Handy–Bessis bounds for a superconducting island with Josephson energy −30 cos φ + 6 cos 2φ + 0.6 cos 4φ

A superconducting island has H = 4n² + V in units of its charging energy e²/2C, with V = −30 cos φ + 6 cos 2φ + 0.6 cos 4φ. The phase φ has period 2π, and n = −i d/dφ counts Cooper pairs, with no cut-off. V has local minima of −23.5 at φ ≈ ±0.324; a local maximum of −23.4 at φ = 0; a local maximum of 36.6 at φ = π. Bound the lowest level, E₀.

Bounds, including derived ones, are rounded outwards (lower ones down, upper ones up). Widths come from the printed numbers.

The lowest state has no node, so cₜ = ∫ψ cos tφ dφ are the moments of a positive measure. For a test function h, (H − E)h = R with
  R = −4h″ + (−30 cos φ + 6 cos 2φ + 0.6 cos 4φ − E)h.
At E = E₀, ∫Rψ dφ = 0. Taking h = cos tφ gives
  0.3cₜ₊₄ + 3cₜ₊₂ − 15cₜ₊₁ + [4t² − E]cₜ − 15cₜ₋₁ + 3cₜ₋₂ + 0.3cₜ₋₄ = 0
With c₀ = 1, in terms of E, c₁, c₂ and c₃,
  c₄ = (5E + 150c₁ − 30c₂)/3
  c₅ = (150 − 70c₁ + 10Ec₁ + 150c₂ − 33c₃)/3
  c₆ = (−30 − 50E − 1350c₁ + 137c₂ + 10Ec₂ + 150c₃)/3
  c₇ = (−1500 + 250E + 8167c₁ − 100Ec₁ − 2850c₂ − 30c₃ + 10Ec₃)/3
  c₈ = (23391 − 1700E + 50E² − 66000c₁ + 3000Ec₁ + 37500c₂ − 600Ec₂ − 9000c₃)/9

Their Toeplitz matrix must be positive. Where that fails, some h has R > 0, which the integral above forbids at E₀. At E = −20.4,
  h = 3 + 3 cos φ + cos 2φ
  h″ = −3 cos φ − 4 cos 2φ
  R = 19.2 − 22.8 cos φ + 9.7 cos 2φ − 5.1 cos 3φ + 4.8 cos 4φ + 0.9 cos 5φ + 0.3 cos 6φ
R is positive, with minimum 0.30 at φ ≈ ±0.637. As h > 0 too, the local energy E + R/h exceeds E, and E₀ > −20.4 (Barta).
At E = −19.7,
  h = 38 + 40 cos φ + 15 cos 2φ + cos 3φ − cos 4φ
  h″ = −40 cos φ − 60 cos 2φ − 9 cos 3φ + 16 cos 4φ
  R = 193.3 − 293.7 cos φ + 150 cos 2φ − 22.3 cos 3φ − 30.9 cos 4φ + 30 cos 5φ + 1.5 cos 6φ + 0.3 cos 7φ − 0.3 cos 8φ
R is positive, with minimum 1.5 at φ ≈ ±0.559. Also h > 0, so E₀ > −19.7.
At E = −18.3,
  h = −1.7 − 3 cos φ − cos 2φ
  h″ = 3 cos φ + 4 cos 2φ
  R = 10.89 − 9.9 cos φ + 0.2 cos 2φ + 5.1 cos 3φ − 4.02 cos 4φ − 0.9 cos 5φ − 0.3 cos 6φ
R is positive, with minimum 1.1 at φ = 0. Here h changes sign at φ ≈ ±1.86. Kept only where h < 0, so that hR < 0, the test function is a trial state of energy below E, so E₀ < −18.3.
At E = −19.1,
  h = −25.5 − 43 cos φ − 10 cos 2φ − 2 cos 3φ + cos 4φ
  h″ = 43 cos φ + 40 cos 2φ + 18 cos 3φ − 16 cos 4φ
  R = 128.25 − 213.9 cos φ + 171 cos 2φ − 117.1 cos 3φ + 67.8 cos 4φ − 33.9 cos 5φ − 0.6 cos 7φ + 0.3 cos 8φ
R is positive, with minimum 1.0 at φ ≈ ±1.10. Here h changes sign at φ ≈ ±2.19, so E₀ < −19.1.
The table has the best bounds found as more moments are used, each with an exactly checked h. Diagonalization guides the search for E. The interval's width is relative to the first excitation energy, E₁ − E₀ ≈ 10.2.

moments up to | largest parity block | E₀ | width | seconds
harmonic 4 | 3 | [−23.5, 36.9] | 5.9 | 0.04
harmonic 6 | 4 | [−20.1, −18.6] | 0.15 | 0.04
harmonic 8 | 5 | [−19.59, −19.16] | 0.042 | 0.04
harmonic 10 | 6 | [−19.3698, −19.3617] | 7.9×10⁻⁴ | 0.06
harmonic 12 | 7 | [−19.3663, −19.3651] | 1.2×10⁻⁴ | 0.07
harmonic 14 | 8 | [−19.365749, −19.365734] | 1.5×10⁻⁶ | 0.08
harmonic 16 | 9 | [−19.3657422, −19.3657412] | 9.8×10⁻⁸ | 0.1

Let E* be the lowest level for V = −15 cos φ + 6 cos 2φ + 0.6 cos 4φ. With test functions h,
  R = −4h″ + (−15 cos φ + 6 cos 2φ + 0.6 cos 4φ − E)h
  0.3cₜ₊₄ + 3cₜ₊₂ − 7.5cₜ₊₁ + [4t² − E]cₜ − 7.5cₜ₋₁ + 3cₜ₋₂ + 0.3cₜ₋₄ = 0
  c₄ = (5E + 75c₁ − 30c₂)/3
  c₅ = (75 − 70c₁ + 10Ec₁ + 75c₂ − 33c₃)/3
  c₆ = (−30 − 50E − 675c₁ + 137c₂ + 10Ec₂ + 75c₃)/3
At E = −7.9,
  h = 45.6 + 46 cos φ + 2.3 cos 2φ − 3 cos 3φ − cos 4φ
  h″ = −46 cos φ − 9.2 cos 2φ + 27 cos 3φ + 16 cos 4φ
  R = 21.84 − 25.75 cos φ + 3.76 cos 2φ + 10.35 cos 3φ − 15.14 cos 4φ + 12.3 cos 5φ − 2.31 cos 6φ − 0.9 cos 7φ − 0.3 cos 8φ
R is positive, with minimum 0.94 at φ ≈ ±0.655. Also h > 0, so E* > −7.9.
At E = −7.68,
  h = −42 − 46.5 cos φ − 3 cos 2φ + 3 cos 3φ + cos 4φ
  h″ = 46.5 cos φ + 12 cos 2φ − 27 cos 3φ − 16 cos 4φ
  R = 17.49 − 20.22 cos φ + 5.31 cos 2φ − 7.41 cos 3φ + 14.98 cos 4φ − 12.45 cos 5φ + 2.1 cos 6φ + 0.9 cos 7φ + 0.3 cos 8φ
R is positive, with minimum 0.81 at φ ≈ ±1.06. Here h < 0, so the local energy E + R/h is below E, and E* < −7.68.
Moments up to harmonic 16 put E* in [−7.7855388, −7.7855386], and E* − E₀ in [11.5802024, 11.5802036].